Shifting the density of four strictly correlated atoms on 7 sites of a simple cubic lattice

A finite lattice model has four atoms, at most one per site. The sites are A (1,0,0), B (0,0,1), C (4,0,0), D (3,1,0), E (4,1,0), F (4,1,1), G (4,2,1). The soft-core pair energy 200/(1 + r⁶/27) is rounded to w = 193, 154, 100, 36, 7, 5, 4, 2, 1, 1, 1 at squared distances r² = 1, 2, 3, 5, 9, 10, 11, 14, 17, 18, 20. For 0 ≤ x ≤ 0.9 the mean occupations are ρ = A 0.5, B x, C 0.6, D 0.8, E 0.9 − x, F 0.7, G 0.5. A plan is a mixture of configurations (lists of occupied sites) with these means, and V(x) is the least mean repulsion of any plan.

The pair energies are
    B C   D   E   F   G
A 154 7  36   5   4   2
B     1   4   1   1   1
C       154 193 154  36
D           193 154 100
E               193 154
F                   193

Lower bounds. For a potential u on the sites, let c be the least of repulsion minus summed u over the 35 configurations. Averaging over a plan gives V(x) ≥ c + Σ u_i ρ_i(x), a line of slope u_B − u_E. Each u below is optimal at the stated x, and a configuration that attains c is in brackets.
1. At x = 0, u = (39, 0, 443, 472, 604, 565, 406) has c = 556 − 1651 = −1095 (ACEF) and Σuρ = 1805 − 604x, so V ≥ 710 − 604x.
2. At x = 0.9, u = (10, 0, 125, 192, 197, 282, 110) has c = 353 − 484 = −131 (ABDF) and Σuρ = 663.3 − 197x, so V ≥ 532.3 − 197x.
3. Lines 1 and 2 cross at x ≈ 0.44, where u = (39, 0, 405, 434, 483, 495, 323) has c = 335 − 1201 = −866 (ACDG) and Σuρ = 1552.4 − 483x, so V ≥ 686.4 − 483x.
4. Lines 1 and 3 cross at x ≈ 0.20, where u = (39, 0, 443, 472, 534, 495, 336) has c = 335 − 1290 = −955 (ACDG) and Σuρ = 1658 − 534x, so V ≥ 703 − 534x.
5. Lines 2 and 3 cross at x ≈ 0.54, where u = (39, 0, 154, 227, 232, 288, 116) has c = 353 − 554 = −201 (ABDF) and Σuρ = 761.9 − 232x, so V ≥ 560.9 − 232x.
6. Lines 3 and 4 cross at x ≈ 0.33, where u = (39, 0, 405, 434, 496, 495, 336) has c = 335 − 1214 = −879 (ACDG) and Σuρ = 1570.6 − 496x, so V ≥ 691.6 − 496x.
7. Lines 2 and 5 cross at x ≈ 0.82, where u = (16, 0, 131, 204, 209, 288, 116) has c = 353 − 508 = −155 (ABDF) and Σuρ = 697.5 − 209x, so V ≥ 542.5 − 209x.

Upper bounds. At both ends, and wherever the highest line changes, a plan attains it:
x = 0: 0.4 ADEF + 0.3 CDEG + 0.1 ACEF + 0.1 CDFG + 0.1 CEFG costs 0.4·585 + 0.3·830 + 0.1·556 + 0.1·791 + 0.1·923 = 710.
Lines 1 and 4, x = 7/70 = 0.1: 0.3 ADEF + 0.2 CDEG + 0.2 CDFG + 0.1 ACEF + 0.1 ACEG + 0.1 BDEF costs 0.3·585 + 0.2·830 + 0.2·791 + 0.1·556 + 0.1·397 + 0.1·546 = 649.6.
Lines 4 and 6, x = 11.4/38 = 0.3: 0.3 BDEF + 0.2 ACDG + 0.2 CDFG + 0.1 ACEF + 0.1 ACEG + 0.1 ADEF costs 0.3·546 + 0.2·335 + 0.2·791 + 0.1·556 + 0.1·397 + 0.1·585 = 542.8.
Lines 6 and 3, x = 5.2/13 = 0.4: 0.4 BDEF + 0.3 ACDG + 0.1 ACEF + 0.1 ACFG + 0.1 CDFG costs 0.4·546 + 0.3·335 + 0.1·556 + 0.1·396 + 0.1·791 = 493.2.
Lines 3 and 5, x = 125.5/251 = 0.5: 0.4 BDEF + 0.3 ACDG + 0.2 ACFG + 0.1 BCDF costs 0.4·546 + 0.3·335 + 0.2·396 + 0.1·468 = 444.9.
Lines 5 and 7, x = 18.4/23 = 0.8: 0.3 ABDF + 0.3 BCDG + 0.2 ACFG + 0.1 BCDF + 0.1 BDEF costs 0.3·353 + 0.3·296 + 0.2·396 + 0.1·468 + 0.1·546 = 375.3.
Lines 7 and 2, x = 10.2/12 = 0.85: 0.3 ABDF + 0.3 BCDG + 0.15 ACFG + 0.15 BCDF + 0.05 ABEF + 0.05 BDFG costs 0.3·353 + 0.3·296 + 0.15·396 + 0.15·468 + 0.05·358 + 0.05·453 = 364.85.
x = 0.9: 0.4 ABDF + 0.3 BCDG + 0.1 ACFG + 0.1 BCDF + 0.1 BCFG costs 0.4·353 + 0.3·296 + 0.1·396 + 0.1·468 + 0.1·386 = 355.
Mixing neighbouring plans attains it in between, so V is exact throughout. Its greatest sag below its end-to-end chord is 67.88, and relative to that the largest gap was 43% with 2 lines, 14% with 3 or 4, 1.4% with 5 and 0.58% with 6.

At a kink two potentials are optimal, so their difference stops a combination of counts n from fluctuating:
x | slope | in every optimal plan
0.1 | −604 → −534 | n(EFG) = 2
0.3 | −534 → −496 | n(CDE) = 2
0.4 | −496 → −483 | n(EG) = 1
0.5 | −483 → −232 | 207n(AB) − 44n(CE) = 163
0.8 | −232 → −209 | n(BFG) = 2
0.85 | −209 → −197 | n(B) − n(DE) = 0
For any bias b between −483 and −232, V(x) − bx is least at x = 0.5.